Bose–Hubbard model on the ruby lattice at filling 1

Each site of the infinite ruby lattice (the 3.4.6.4 tiling) holds any number of bosons, n = b†b. A site has 2 hexagon bonds and 2 triangle bonds.
H = −Σ_hexagon K_ij − ½ Σ_triangle K_ij + Σ u_i, with K_ij = b_i†b_j + h.c. and u = (3/2)n(n − 1).
Bound e, the lowest energy per site at mean density ⟨n⟩ = 1.

Bounds and percentage ranges are rounded outwards (lower ends down, upper ends up). Gaps and other percentages come from the printed numbers.

Anderson's bound writes H as a sum of overlapping cluster Hamiltonians h, each at least its lowest level. A chemical potential handles the density: replacing u by v = u + 0.3n shifts e by 0.3. Each h conserves N = Σ n, so small N can be diagonalized (levels at or near the minimum are rounded down, to certified floors). For the tail of large N, h is bounded by a sum of one-site floors, since ±K_ij ≤ n_i + n_j.
A hexagon bond has h = −K₁₂ + (1/3)(v₁ + v₂). On |1, 1⟩, |2, 0⟩ (symmetrized) it is [0.2, −2; −2, 1.2]. For N = 0…4 the lowest levels are 0, −0.9, −1.3616, −1.346, −0.847. For whole n the floor is 0.5n² − 1.4n ≥ n − 2.8 on each end, so h ≥ N − 5.6, which is at least −0.6 from N = 5 on.
A triangle bond has 1/2 times the h of a hexagon bond.
So e ≥ −0.3 − 1.3616 − 0.6808 ≥ −2.343.

For the star of bonds around a site, let h be 0.59u + 0.28n at the centre, plus the mean of 0.29u + 0.39n − K over its 2 hexagon neighbours, plus the mean of 0.12u + 0.24n − 0.5K over its 2 triangle neighbours. For N = 0…8 the lowest levels are 0, −0.563, −0.872, −1.049, −1.133, −1.1417, −1.08, −0.951, −0.756, and none is below −0.496 from there to N = 11. For whole n the floor is 0.885n² − 2.105n ≥ 0.3n − 1.52 on the centre, 0.2175n² − 0.5225n ≥ 0.3n − 0.775 on each of 2 tips and 0.09n² − 0.22n ≥ 0.3n − 0.75 on each of 2 tips, so h ≥ 0.3N − 4.57, which is at least −0.97 from N = 12 on. The stars add up to H with u replaced by u + 0.91n, so e ≥ −0.91 − 1.1417 ≥ −2.052.

Trial states bound e from above. The best Gutzwiller product of one-site states that was found has probabilities P(0), P(1), … ≈ 0.262, 0.506, 0.202, 0.028, 0.002, <0.001, … with |⟨b⟩| = 0.96. From its unrounded amplitudes, on-site energy 0.8854 and hopping −2.766 give e ≤ −1.880. Products of clusters of 2 sites, holding 1/2 of the hexagon bonds, give −1.897. Those of 3 sites, holding 2/3 of the hexagon bonds, give −1.903. Those of 4 sites, holding 2/3 of the hexagon bonds and 1/6 of the triangle bonds, give −1.905.

In the table, a cluster's bonds first have equal weights within a class, each with its share of its ends. Then each u, n and bond gets its own weight. The chemical potential is optimized for every entry. Sectors up to the listed N (lower for a row's smaller clusters) are certified one by one, on symmetric states, which hold the lowest level by Perron–Frobenius. A star's rim is the bonds among its tips. Gaps from the reweighted bounds to −1.905 are relative to T = 2.77, the size of the hopping energy in the cluster product.
clusters | sites | N ≤ | states in the largest sector | e ≥ (equal) | e ≥ (reweighted) | gap | seconds
bonds | 2, 2 | 24 | 13 | −2.343 | −2.343 | 16% | 0.2
triangles + hexagon bonds | 3, 2 | 8 | 10 | −2.286 | −2.278 | 13% | 0.08
4-rings | 4 | 10 | 76 | −2.115 | −2.115 | 7.6% | 0.06
stars | 5 | 13 | 756 | −2.056 | −2.052 | 5.3% | 0.5
stars with their rims | 5 | 13 | 756 | −2.068 | −2.052 | 5.3% | 0.5

Once averaged over the lattice's symmetries, a state has the same ⟨n⟩, ⟨u⟩ and ⟨K⟩ throughout each class, and reweighting exploits that. The optimum of the equally weighted stars has these uncertified averages:
part | averages | its best share of the class's u or K
α: 1 site of degree 4 | ⟨n⟩ = 1.00, ⟨u⟩ = 0.80 | 0.59
β: 2 sites of degree 1 | ⟨n⟩ = 1.01, ⟨u⟩ = 0.74 | 0.29
γ: 2 sites of degree 1 | ⟨n⟩ = 1.00, ⟨u⟩ = 0.70 | 0.12
2 hexagon bonds α–β | ⟨K⟩ = 1.90 | 1.00
2 triangle bonds α–γ | ⟨K⟩ = 1.85 | 1.00
After reweighting, ⟨u⟩ = 0.77 on sites, ⟨K⟩ = 1.89 on hexagon bonds and ⟨K⟩ = 1.86 on triangle bonds. Leaving the weights of n or of u unoptimized gives −2.053 or −2.056. With all weights free, also making equivalent sites agree on every P(n) up to n = 4 adds nothing visible. At the reweighted optimum (−2.052) the 5-site cluster has N = 5, and P(n) ≈ 0.238, 0.544, 0.200, 0.018, <0.001, … on a site of degree 4, against 0.257, 0.514, 0.202, 0.026, 0.001, <0.001, … in the cluster product. Thus −2.052 ≤ e ≤ −1.905, and the Gutzwiller bound is too high by 0.90% to 6.3% of T.

With the hopping scaled by s, using reweighted stars:
s | e ≥ | Gutzwiller e ≤ | its largest |⟨b⟩|
1/4 | −0.169 | −0.062 | 0.67
1/2 | −0.701 | −0.566 | 0.89
3/4 | −1.357 | −1.201 | 0.94
5/4 | −2.765 | −2.580 | 0.97
3/2 | −3.488 | −3.293 | 0.98
2 | −4.950 | −4.740 | 0.99
As e is concave in s, the true hopping energy at s = 1 is at least (−4.95 + 1.905)/1 = −3.045 and at most (−1.905 + 0.701)/0.5 = −2.408.